Replacing the long-range repulsion in 1H-azepine by a short-range lower bound

The molecule is C₆H₇N, with the SMILES C1=CC=CNC=C1. Its seven heavy atoms, numbered in that order, have one π orbital each, and the seven bonds are 1–2–…–7 and 1–7. The Hamiltonian is H = −t Σ hᵢⱼ + Σ εᵢnᵢ + U Σ nᵢ↑nᵢ↓ + Σ Vᵢⱼ(nᵢ − zᵢ)(nⱼ − zⱼ), where hᵢⱼ = Σσ (c†ᵢσ cⱼσ + h.c.) hops along a bond. Here t = 2.4 eV and U = 8 eV. The site energy εᵢ is −8 eV on nitrogen 5, and 0 elsewhere. The core charge zᵢ is 2 on atom 5, and 1 elsewhere. The geometry is idealized as flat, with bonds of 1.4 Å and regular rings. The last sum has each pair of atoms once. At r Å apart, Vᵢⱼ is the screened form U/(2√(1 + 0.6117r²)) rounded to 0.01 eV, which at the shortest distances gives 2.70 eV at 1.40 Å, 1.81 eV at 2.52 Å and 1.51 eV at 3.146 Å.

E₀ is the lowest energy of this finite Pariser–Parr–Pople model with eight π electrons. How much of the repulsion can a short-range model keep, while staying below it as an operator?

Bounds are rounded outwards (lower ones down, upper ones up), and the uniform repulsion W is rounded down. Errors come from the printed numbers, and those marked ≤ are rounded up.

Up to one-body terms the repulsion is ½Σᵢⱼ Vᵢⱼnᵢnⱼ, with Vᵢᵢ = U. Its rows for inequivalent atoms are:
atom 1: 8.00, 2.70, 1.81, 1.51, 1.51, 1.81, 2.70
atom 3: 1.81, 2.70, 8.00, 2.70, 1.81, 1.51, 1.51
atom 4: 1.51, 1.81, 2.70, 8.00, 2.70, 1.81, 1.51
atom 5: 1.51, 1.51, 1.81, 2.70, 8.00, 2.70, 1.81

Put xᵢ = nᵢ − ρᵢ, with ρ = (1.01, 1.01, 1.06, 1.02, 1.82, 1.02, 1.06) rounded from the symmetry-averaged density of H's numerical ground state, so that Σxᵢ = 0; all eigenvalues below are on such neutral vectors. If V − W is positive semidefinite on them, dropping ½x·(V − W)x can only lower the energy. This is Onsager's argument, and it leaves the repulsion W and a one-body potential. The simpler model's ground state, tried in the full H, also gives an upper bound. A uniform on-site W can be as large as V's least eigenvalue, 4.720 eV. With W = 4.71 eV, the dropped term's mean in H's numerical ground state is spread over V's eigenvectors as follows.

eigenvalue v | ⟨x²⟩ along it | ½(v − 4.71)⟨x²⟩
4.720 (2 modes together) | 0.9649 | 0.005
5.420 (2 modes together) | 0.6846 | 0.243
7.840 (2 modes together) | 0.2776 | 0.434

A small semidefinite program then chooses, for each of three ranges, a W that is positive semidefinite on neutral vectors and makes that mean nearly least, and V − W ⪰ 0 is checked exactly after rounding. The table has one entry of each symmetry class where some W isn't 0.

atom or pair | V | W on-site | W up to one bond | W up to two bonds
1 | 8.00 | 4.72 | 5.64 | 6.49
3 | 8.00 | 4.59 | 5.66 | 6.49
4 | 8.00 | 5.03 | 5.51 | 6.49
5 | 8.00 | 4.25 | 5.79 | 6.49
1–2 | 2.70 | 0 | 0.48 | 1.19
1–7 | 2.70 | 0 | 0.56 | 1.19
3–4 | 2.70 | 0 | 0.45 | 1.19
4–5 | 2.70 | 0 | 0.54 | 1.19
1–3 | 1.81 | 0 | 0 | 0.30
1–6 | 1.81 | 0 | 0 | 0.30
3–5 | 1.81 | 0 | 0 | 0.30
4–6 | 1.81 | 0 | 0 | 0.30

Each interacting model's energy is certified by Cholesky factorization in every spin sector, in about 0.1 s. The best determinant found, which breaks spin symmetry with |n↑ − n↓| up to 0.57, gives −18.6847 eV, which is 1.0845 eV above the last row's upper bound. Errors are measured from that bound, as shares of this correlation energy.

W | largest eigenvalue of V − W | dropped term's mean in H's state | Σ⟨nᵢ↑nᵢ↓⟩ in the simpler model | E₀ ≥ | E₀ ≤ | lower bound's error
none (Hartree) | 7.84 | 5.221 | 2.37 | −26.8256 | −17.5320 | 651%
uniform on-site | 3.13 | 0.682 | 1.87 | −20.5023 | −19.7111 | 68%
on-site | 3.22 | 0.660 | 1.86 | −20.4807 | −19.7102 | 66%
up to one bond | 1.63 | 0.220 | 1.82 | −19.9964 | −19.7610 | 21%
up to two bonds | 0.00 | 0.000 | 1.80 | −19.7693 | −19.7692 | ≤0.01%
all of V | 0.00 | 0.000 | 1.80 | −19.7693 | −19.7692 | –

Cutting V off in the fluctuations x, while keeping the one-body potential, isn't safe. Taking U alone or U and the bonds' Vᵢⱼ as W leaves least eigenvalues of −3.28 and −3.53 eV in V − W, and gives energies of about −17.589 and −19.641 eV, both above E₀.